Temple's bound with a proved gap for a 16-site piece of the square lattice in the Hubbard model

The sites, with one orbital each, lie on a square grid:

             1
 2   3   4   5
 6       7   8   9
10  11  12  13  14
    15  16

The 20 nearest-neighbour bonds are 2–3–4–5, 7–8–9, 10–11–12–13–14, 15–16, 1–5, 2–6, 4–7, 5–8, 6–10, 7–12, 8–13, 9–14, 11–15 and 12–16. The Hamiltonian is H = −Σ tᵢⱼhᵢⱼ + U Σ nᵢ↑nᵢ↓, where hᵢⱼ = Σσ (c†ᵢσ cⱼσ + h.c.) hops along a bond. The hopping tᵢⱼ is −0.2 on the diagonals 1–4, 3–6, 3–7, 4–8, 5–7, 5–9, 6–11, 7–11, 7–13, 8–12, 8–14, 9–13, 10–15, 11–16, 12–15 and 13–16, and 1 on the other bonds, with U = 2.

With four electrons and total spin 0, this finite lattice model has 5,440 multiplets, with energies E₀ ≤ E₁ ≤ …. We bound E₀ from both sides, using only products of the Hamiltonian with vectors.

Bounds are rounded outwards: lower ones (including Temple's ρ) down, and upper ones (the mean energies) up. Differences and percentages come from the printed numbers.

Temple's inequality says that a state with mean energy m and variance σ² gives E₀ ≥ m − σ²/(ρ − m), provided that m < ρ ≤ E₁. It follows from ⟨(H − E₀)(H − ρ)⟩ ≥ 0. A Ritz value for E₁ is an upper bound, so it can't serve as ρ. But the repulsion is positive, so no level Eⱼ falls as U grows, and at U = 0 all are known. The one-electron levels are −2.4373, −1.9230, −1.7390, −1.4661, −1.1054, −0.8851, −0.6366, −0.5257, −0.0858, 0.2044, 0.5467, 0.9769, 1.4466, 1.9654, 2.3411 and 3.3230. Listing their occupations from the lowest up, the free singlets begin:

level | occupations | energy
E₀ | 22 | −8.7206
E₁ | 211 | −8.5366
E₂ | 202 | −8.3526
E₃ | 2101 | −8.2637
E₄ | 2011 | −8.0797
E₅ | 121 | −8.0223

The free E₁ gives ρ = −8.537, but at U = 2 the best trial state has m = −8.184377, which is above it. So start from E₄ ≥ −8.080 and raise U in steps, with the start and the steps planned from the numerical low spectrum up to the final U. Eⱼ ≥ x means that at most j levels lie below x, so finding i of them in a window under x leaves at most j − i below the window, there and at all larger U. Residuals verify each value to 10⁻⁴ (0.09 s in all, without the planning).

U | known | eigenvalues found below that | conclusion
0.65 | E₄ ≥ −8.080 | −8.0877 | E₃ ≥ −8.088
1 | E₃ ≥ −8.088 | −8.0966 | E₂ ≥ −8.097
2 | E₂ ≥ −8.097 | −8.1515 | E₁ ≥ −8.152

So ρ = −8.152 is valid at U = 2, whereas such a chain from E₂ or E₃ is estimated to end near −8.36 or −8.29. The trial states are Lanczos vectors grown from the free ground singlet, which has Σ⟨nᵢ↑nᵢ↓⟩ = 0.0009 + 0.00002 + 0.0010 + 0.0184 + 0.0362 + 0.00005 + 0.0237 + 0.0749 + 0.0037 + 0.0050 + 0.0727 + 0.1006 + 0.0192 + 0.0017 + 0.0188 + 0.0186 ≈ 0.3955, and so m ≈ −8.7206 + 2×0.3955. The tridiagonal matrix begins with −7.93, −1.34, −0.68, 3.12, 3.27 on its diagonal and 1.10, 3.12, 4.04, 6.14 beside it. Lehmann's bound is Temple's for the vector of the same Krylov space that makes it highest. Widths are shares of the 0.255 that m gains in all.

Lanczos steps | m ≥ E₀ | σ² | ρ − m | Temple | width | Lehmann | width
0 | −7.929 | 1.21 | −0.223 | no bound | – | no bound | –
1 | −8.108 | 0.251 | −0.044 | no bound | – | no bound | –
2 | −8.149 | 0.108 | −0.003 | no bound | – | no bound | –
3 | −8.1623 | 0.0544 | 0.0103 | −13.5 | 2093% | −11.9 | 1466%
4 | −8.170 | 0.0275 | 0.018 | −9.70 | 600% | −9.09 | 361%
6 | −8.1766 | 0.0101 | 0.0246 | −8.59 | 162% | −8.37 | 76%
8 | −8.179 | 0.00475 | 0.027 | −8.36 | 71% | −8.244 | 25%
10 | −8.181 | 0.00275 | 0.029 | −8.276 | 37% | −8.210 | 11%
12 | −8.1819 | 0.00152 | 0.0299 | −8.233 | 20% | −8.196 | 5.5%
15 | −8.1826 | 0.000868 | 0.0306 | −8.211 | 11% | −8.1886 | 2.4%
20 | −8.1831 | 0.000377 | 0.0311 | −8.196 | 5.1% | −8.1849 | 0.71%
25 | −8.18369 | 0.000643 | 0.03169 | −8.204 | 8.0% | −8.18445 | 0.30%
30 | −8.18423 | 0.000293 | 0.03223 | −8.1934 | 3.6% | −8.18440 | 0.067%
40 | −8.184377 | 0.0000035 | 0.032377 | −8.18449 | 0.044% | −8.184389 | 0.0047%

Taking E₀ ≈ −8.184377, after 12 steps the upper bound is off by 0.0025 and Temple's by 0.049. The inequality allows the admixed states to sit at ρ, 0.0324 above E₀, while their typical excitation energy σ²/(m − E₀) is 0.00152/0.0025 ≈ 0.61. Temple's last bound is −8.18449, and Lehmann's best gives −8.184389 ≤ E₀ ≤ −8.184377. This singlet is nondegenerate, with the next at least 0.032377 higher.